A two-dimensional donor in a disc with a magnetic field and a Robin wall: local-energy bounds

In effective atomic units, H = ½(−i∇ + A)² − 1/r acts in the 2D continuum region r < 1, with ∂ψ/∂r = ½ψ at r = 1. The vector potential A_φ = r describes a uniform field B = 2. States go as e^(imφ). Bound E, the lowest level with m = −1, from both sides. Levels are counted within that sector.

Bounds are rounded outwards (lower ones down, upper ones up). Gaps come from the printed numbers.

Here ½(m/r + A_φ)² = 0.5/r² − 1 + ½r².

Put r = x and write the radial function as r f(x). On 0 < x < 1,
  Hf = [−x f″ − 3f′ − (2 + 2x − x³)f]/(2x).
The boundary condition is f′(1) = −½f(1). If f > 0 inside, E lies between the extremes of the local energy e = Hf/f (Barta). For e to stay finite, f needs f′(0) = −(2/3)f(0) (the cusp).

Degree 2 allows:
  f = 15 − 10x + 3x²,
  f′ = −10 + 6x,
  f″ = 6,
  2x·Hf = −34x + 14x² + 9x³ − 10x⁴ + 3x⁵,
  e = (−34 + 14x + 9x² − 10x³ + 3x⁴)/(30 − 20x + 6x²).
Expand both polynomials in x^j(1 − x)^(4 − j):
j | numerator | denominator | ratio
0 | −34 | 30 | −1.1333
1 | −122 | 100 | −1.2200
2 | −153 | 126 | −1.2143
3 | −86 | 72 | −1.1944
4 | −18 | 16 | −1.1250
The denominators are positive, so f has no other zero and e is a weighted mean of the ratios. Rows 1 and 4 prove −1.2200 ≤ E ≤ −1.1250. Subdivision sharpens that to −1.2007 ≤ E ≤ −1.1250, with e least near x = 0.48.

Degree 6 does better:
  f = 2439 − 1626x + 510x² − 105x³ + 118x⁴ − 54x⁵ + 12x⁶,
  f′ = −1626 + 1020x − 315x² + 472x³ − 270x⁴ + 72x⁵,
  f″ = 1020 − 630x + 1416x² − 1080x³ + 360x⁴,
  2x·Hf = −5706x + 3807x² − 1203x³ + 238x⁴ − 194x⁵ − 21x⁶ + 94x⁷ − 54x⁸ + 12x⁹,
  e = (−5706 + 3807x − 1203x² + 238x³ − 194x⁴ − 21x⁵ + 94x⁶ − 54x⁷ + 12x⁸)/(4878 − 3252x + 1020x² − 210x³ + 236x⁴ − 108x⁵ + 24x⁶).
Expand both polynomials in x^j(1 − x)^(8 − j):
j | numerator | denominator | ratio
0 | −5706 | 4878 | −1.169742
1 | −41841 | 35772 | −1.169658
2 | −134322 | 114840 | −1.169645
3 | −246569 | 210786 | −1.169760
4 | −283224 | 242126 | −1.169738
5 | −208768 | 178484 | −1.169673
6 | −96619 | 82608 | −1.169608
7 | −25732 | 21998 | −1.169743
8 | −3027 | 2588 | −1.169629
Rows 3 and 6 prove −1.169760 ≤ E ≤ −1.169608. Subdivision sharpens that to −1.169742 ≤ E ≤ −1.169629, with e least at x = 0.

The next level in the sector is Δ ≈ 11.6 higher. Polynomials fitted to flatten e about a numerical solution's energy, checked exactly, give:
degree | lower | upper | gap/Δ | seconds
4 | −1.178 | −1.161 | 0.0015 | 0.006
6 | −1.169688 | −1.169661 | 2.3e-6 | 0.01
8 | −1.16967594 | −1.16967534 | 5.2e-8 | 0.01

At E ≈ −1.170 the eigenfunction's series begins 1 − 0.667x + 0.209x² − 0.0430x³ + 0.0482x⁴ − 0.0222x⁵, and f/2439 begins 1 − 0.667x + 0.209x² − 0.0431x³ + 0.0484x⁴ − 0.0221x⁵. The printed f of degree 6 has ⟨r⟩ ≈ 0.7636, against 0.7636 for the eigenfunction (both uncertified). Its bounds are 9.7e-6 Δ apart, while its mean energy agrees with E to 1e-8 Δ.

Local-energy bounds on the same level with ∂ψ/∂r = −σψ at r = 1:
σ | lower | upper
0 | −0.460 | −0.459
1 | 0.616 | 0.617
10 | 3.326 | 3.327
∞ (ψ = 0) | 4.400 | 4.401
The level crosses zero between σ = 0 and 1.